The one-dimensional soft-Coulomb model of [He–He–H–H–H]³⁺

Four electrons on a continuous line repel by w(r) = 1/√(r² + 1), in atomic units. Fixed nuclei of charges 2, 2, 1, 1 and 1 at x = −5, −2.5, 0, 2.5 and 5 attract each with v(x) = −2/√((x + 5)² + 1) − 2/√((x + 2.5)² + 1) − 1/√(x² + 1) − 1/√((x − 2.5)² + 1) − 1/√((x − 5)² + 1). E is the lowest singlet, and E′ the lowest triplet. Nuclear repulsion is not included.

Bounds, including those on v and orbital energies, are rounded outwards (lower ones down, upper ones up). Gaps come from the printed numbers.

Cutting the line at ±12 with Neumann conditions can only lower E, and v ≥ −0.703 outside. With one, two, three or four electrons out there, their repulsion dropped and the rest bounded as below, the energy is at least −7.378 − 0.703 = −8.081, −5.510 − 2 × 0.703 = −6.916, −3.064 − 3 × 0.703 = −5.173 or −4 × 0.703 = −2.812. So a lower bound for |x| < 12 holds on the whole line, up to −8.081.

At the nuclei, v(−5) = −2 − 2/√7.25 − 1/√26 − 1/√57.25 − 1/√101 = −3.171, v(−2.5) = −2/√7.25 − 2 − 1/√7.25 − 1/√26 − 1/√57.25 = −3.442, v(0) = −2/√26 − 2/√7.25 − 1 − 1/√7.25 − 1/√26 = −2.703, v(2.5) = −2/√57.25 − 2/√26 − 1/√7.25 − 1 − 1/√7.25 = −2.399 and v(5) = −2/√101 − 2/√57.25 − 1/√26 − 1/√7.25 − 1 = −2.031. Inside the cuts, orbitals 1 to 5 have energies of at least −3.064, −2.661, −2.358, −2.089, −1.839. Dropping w gives E ≥ −2 × 3.064 − 2 × 2.661 = −11.450.

A preliminary trial state gives E ≤ −8.87. Bazley's inequality w ≥ P[P(w + c)⁻¹P]⁻¹P − c holds for any projection P and shift c > 0. If P keeps the orbital products with energy under the cutoff −8.87 + 6c, all others stay at or above −8.87, and a finite matrix gives the bound. Projected singly, the pairs in the orbitals (1,1,2,2), even or odd under exchange, would trade means for harmonic means:
pair | number | ⟨w⟩ | 1/⟨1/(w + 0.1)⟩ − 0.1
(1,1) even | 1 | 0.683 | 0.606
(1,2) odd | 3 | 0.536 − 0.124 ≈ 0.412 | 0.371
(1,2) even | 1 | 0.536 + 0.124 ≈ 0.660 | 0.578
(2,2) even | 1 | 0.533 | 0.410
First order is about −11.450 + 0.683 + 3 × 0.412 + 0.660 + 0.533 ≈ −8.338. The cutoff −8.27 keeps 220 singlets and gives −8.889. The best trial state's main configurations in the first eight orbitals have these uncertified weights.
orbitals | energy | in that matrix's lowest state | in the best trial state
(1,1,2,4) | −2 × 3.064 − 2.661 − 2.089 = −10.878 | 0.4179 | 0.4146
(1,1,2,3) | −2 × 3.064 − 2.661 − 2.358 = −11.147 | 0.2876 | 0.2860
(1,1,2,2) | −2 × 3.064 − 2 × 2.661 = −11.450 | 0.1064 | 0.1048
(1,1,2,5) | −2 × 3.064 − 2.661 − 1.839 = −10.628 | 0.0426 | 0.0422
(1,2,3,3) | −3.064 − 2.661 − 2 × 2.358 = −10.441 | 0.0260 | 0.0273
(1,2,3,4) | −3.064 − 2.661 − 2.358 − 2.089 = −10.172 | 0.0235 | 0.0246
(1,2,2,3) | −3.064 − 2 × 2.661 − 2.358 = −10.744 | 0.0195 | 0.0196
all others | – | 0.0765 | 0.0809

Rayleigh–Ritz with walls at ±12 gives upper bounds, and gaps are relative to w's effect, 2.57.
c | cutoff | Neumann states | lower | upper | gap | time
0.1 | −8.27 | 220 | −8.8888 | −8.8806 | 0.32% | 0.25 s
0.3 | −7.07 | 726 | −8.8844 | −8.8820 | 0.093% | 0.83 s
So −8.8844 ≤ E ≤ −8.8820. Removing electrons in turn (the least spin is lowest, by Lieb–Mattis) leaves [He–He–H–H–H]⁴⁺ in [−7.37731, −7.37684], costing 1.50469 to 1.50756, then [He–He–H–H–H]⁵⁺ in [−5.50932, −5.50930], costing 1.86752 to 1.86801, then [He–He–H–H–H]⁶⁺ in [−3.06333, −3.06332], costing 2.44597 to 2.44600.

The same method encloses the other state.
state | bound without w (inside the cuts) | main orbitals and weight | lower | upper | minus E
lowest triplet | −11.147 | (1,1,2,4), 43% | −8.8609 | −8.8582 | [0.0211, 0.0262]

Moving the five nuclei gives:
spacings | nuclear repulsion | that plus E | E′ − E (≥ 0 by Lieb–Mattis)
1.5, 1.5, 1.5, 1.5 | 8w(1.5) + 5w(3) + 4w(4.5) + 2w(6) = 7.2153 | [−3.8502, −3.8465] | [0.1808, 0.1888]
2, 2, 2, 2 | 8w(2) + 5w(4) + 4w(6) + 2w(8) = 5.6961 | [−4.1231, −4.1203] | [0.0683, 0.0744]
2.5, 2.5, 2.5, 2.5 | 8w(2.5) + 5w(5) + 4w(7.5) + 2w(10) = 4.67937 | [−4.2051, −4.2026] | [0.0211, 0.0262]
3, 3, 3, 3 | 8w(3) + 5w(6) + 4w(9) + 2w(12) = 3.9596 | [−4.2232, −4.2192] | [0.0014, 0.0111]
4, 4, 4, 4 | 8w(4) + 5w(8) + 4w(12) + 2w(16) = 3.0174 | [−4.2196, −4.2134] | [0, 0.0073]